One qubit and two modes with transverse and quadrature coupling

With Pauli matrices X, Y, Z and untruncated oscillators a and b, in units of a's quantum,
H = 0.5Z + a†a + 2b†b + 0.6X(a + a†) + [0.8iYb† + h.c.].
Bound the ground energy E from below, by sums of squares and by constraints on the ground state's moments.

Bounds are rounded outwards (lower ones down, upper ones up). Gaps and percentages come from the printed numbers, unless stated otherwise.

H is real and commutes with Z(−1)^(a†a + b†b). A Ritz state with up to 8 quanta gives E ≤ −0.88791546, which is S ≈ 0.388 below the uncoupled level at −0.500. Dropping the squares A†A with A = 0.6X + a and 2A†A with A = 0.4iY + b leaves −0.68 + 0.5Z, so E ≥ −1.1800, a gap of 0.75 S.

Any other squares A†A may be dropped too, if what remains acts on the qubit alone. Letting A combine a, a†, b, b† and qubit operators of the same symmetry gives −0.9414, closing 82% of that gap. Further terms in A, the best pair first:
Za and Za†: −0.9006, 96% closed (in their place, the pair with Zb would reach about −0.9051).
Zb and Zb†: −0.8903, 99% closed.

Pruned and rounded, such a certificate is H = R + Σ Qᵢⱼvᵢ†vⱼ, with Q positive semidefinite and given by its lower triangle:
v = (X, iY, a, a†, b, b†, Za, Za†, Zb),
Q = [0.293; −0.266, 0.5; 0.036, 0.07, 0.311; 0.057, −0.057, −0.041, 0.02; −0.05, 0.316, −0.009, 0, 0.946; 0.1, −0.152, −0.001, 0.019, 0, 0.063; −0.187, 0.403, 0.016, −0.025, 0.012, −0.152, 0.639; −0.06, 0.104, 0.025, −0.016, 0.075, −0.031, 0.041, 0.03; 0.332, −0.05, 0.019, 0.077, 0, 0, −0.01, 0.001, 0.991].
Expanding reproduces H's terms with oscillators, for example:
Xa: 0.036 + 0.057 + 0.403 + 0.104 = 0.6
iYb: −0.332 − 0.316 − 0.152 = −0.8
a†a: 0.311 + 0.02 + 0.639 + 0.03 = 1
b†b: 0.946 + 0.063 + 0.991 = 2
iYa: 0.187 − 0.06 − 0.07 − 0.057 = 0
Xb: −0.05 + 0.1 − 0.05 = 0
a²: −0.041 + 0.041 = 0
ab: −0.001 + 0.001 = 0
b†a: −0.009 + 0.019 − 0.01 = 0
Za²: 0.025 − 0.025 = 0
What remains is R = −0.906, so E ≥ −0.906. This short version closes 94% of the first gap.

Allowing every A that is linear in the oscillators is the same as minimizing ⟨H⟩ over moments of degree 2 with all ⟨A†A⟩ ≥ 0, and gives −0.8903. An eigenstate also has ⟨[H, O]⟩ = 0, which that optimum violates. Of the most violated cases, these four gain most, with shares from unrounded bounds:
[H, iYb] = 0.8 + Xb − 2iYb − 1.2(Zab + Za†b) has the mean −0.013. Imposed alone, it closes 2.0% of what is left.
[H, iYa] = −0.6Z + Xa − iYa − 1.2(Za² + Za†a) has the mean 0.013. Imposed alone, it closes 1.4% of what is left.
[H, Xa] = −0.6 − Xa + iYa − 1.6(Zab − Zb†a) has the mean 0.0067. Imposed alone, it closes under 1% of what is left.
[H, Xb] = 0.8Z − 2Xb + iYb − 1.6(Zb² − Zb†b) has the mean −0.0033. Imposed alone, it closes under 1% of what is left.
A ground state has ⟨O†[H, O]⟩ ≥ 0 as well, since O cannot lower its energy. The cases that limit the fourth moments are
O = a²: ⟨1.2Xa†²a + 2a†²a²⟩ ≤ 0.
O = ab: ⟨0.8iYa†b†a + 0.6Xa†b†b + 3a†b†ab⟩ ≤ 0.
O = b²: ⟨1.6iYb†²b + 4b†²b²⟩ ≤ 0.

In the table O runs over the products whose commutator fits the degree, and ⟨Oᵢ†[H, Oⱼ]⟩ is a positive matrix.
constraints | moments | lower bound | gap/S | time
degree 2: squares | 17 | −0.8903 | 0.0061 | 10 ms
and [H, O] | 17 | −0.8894 | 0.0038 | 20 ms
and O†[H, O] | 17 | −0.8894 | 0.0038 | 30 ms
degree 4: squares alone | 75 | −0.8903 | 0.0061 | 50 ms
and O†[H, O] for O = a², ab, b² | 75 | −0.887944 | 7.4e-5 | 40 ms
and [H, O] | 75 | −0.887933 | 4.5e-5 | 50 ms
and O†[H, O] | 75 | −0.88791551 | 1.3e-7 | 90 ms
Squares of degree 4 alone gain nothing, as their quartic terms cannot cancel. The solver's residuals are bounded with the ground state's ‖aᵏψ‖ ≤ 0.6ᵏ and ‖bᵏψ‖ ≤ 0.4ᵏ, which follow from taking those powers for O. Maximizing ⟨H⟩ under the last row's constraints gives E ≤ −0.887830 with no trial state.

With ⟨H⟩ held below the Ritz bound, the sixth row encloses these moments of the equal mixture of ground states:
moment | first row's optimum (uncertified) | proved
⟨Z⟩ | −0.725 | [−0.7286, −0.7284]
⟨Xa⟩ | −0.315 | [−0.3071, −0.3069]
⟨iYb⟩ | 0.251 | [0.2486, 0.2487]
⟨a²⟩ | 0.189 | [0.1841, 0.1843]
⟨a†a⟩ | 0.119 | [0.1114, 0.1116]
⟨b†b⟩ | 0.067 | [0.0655, 0.0656]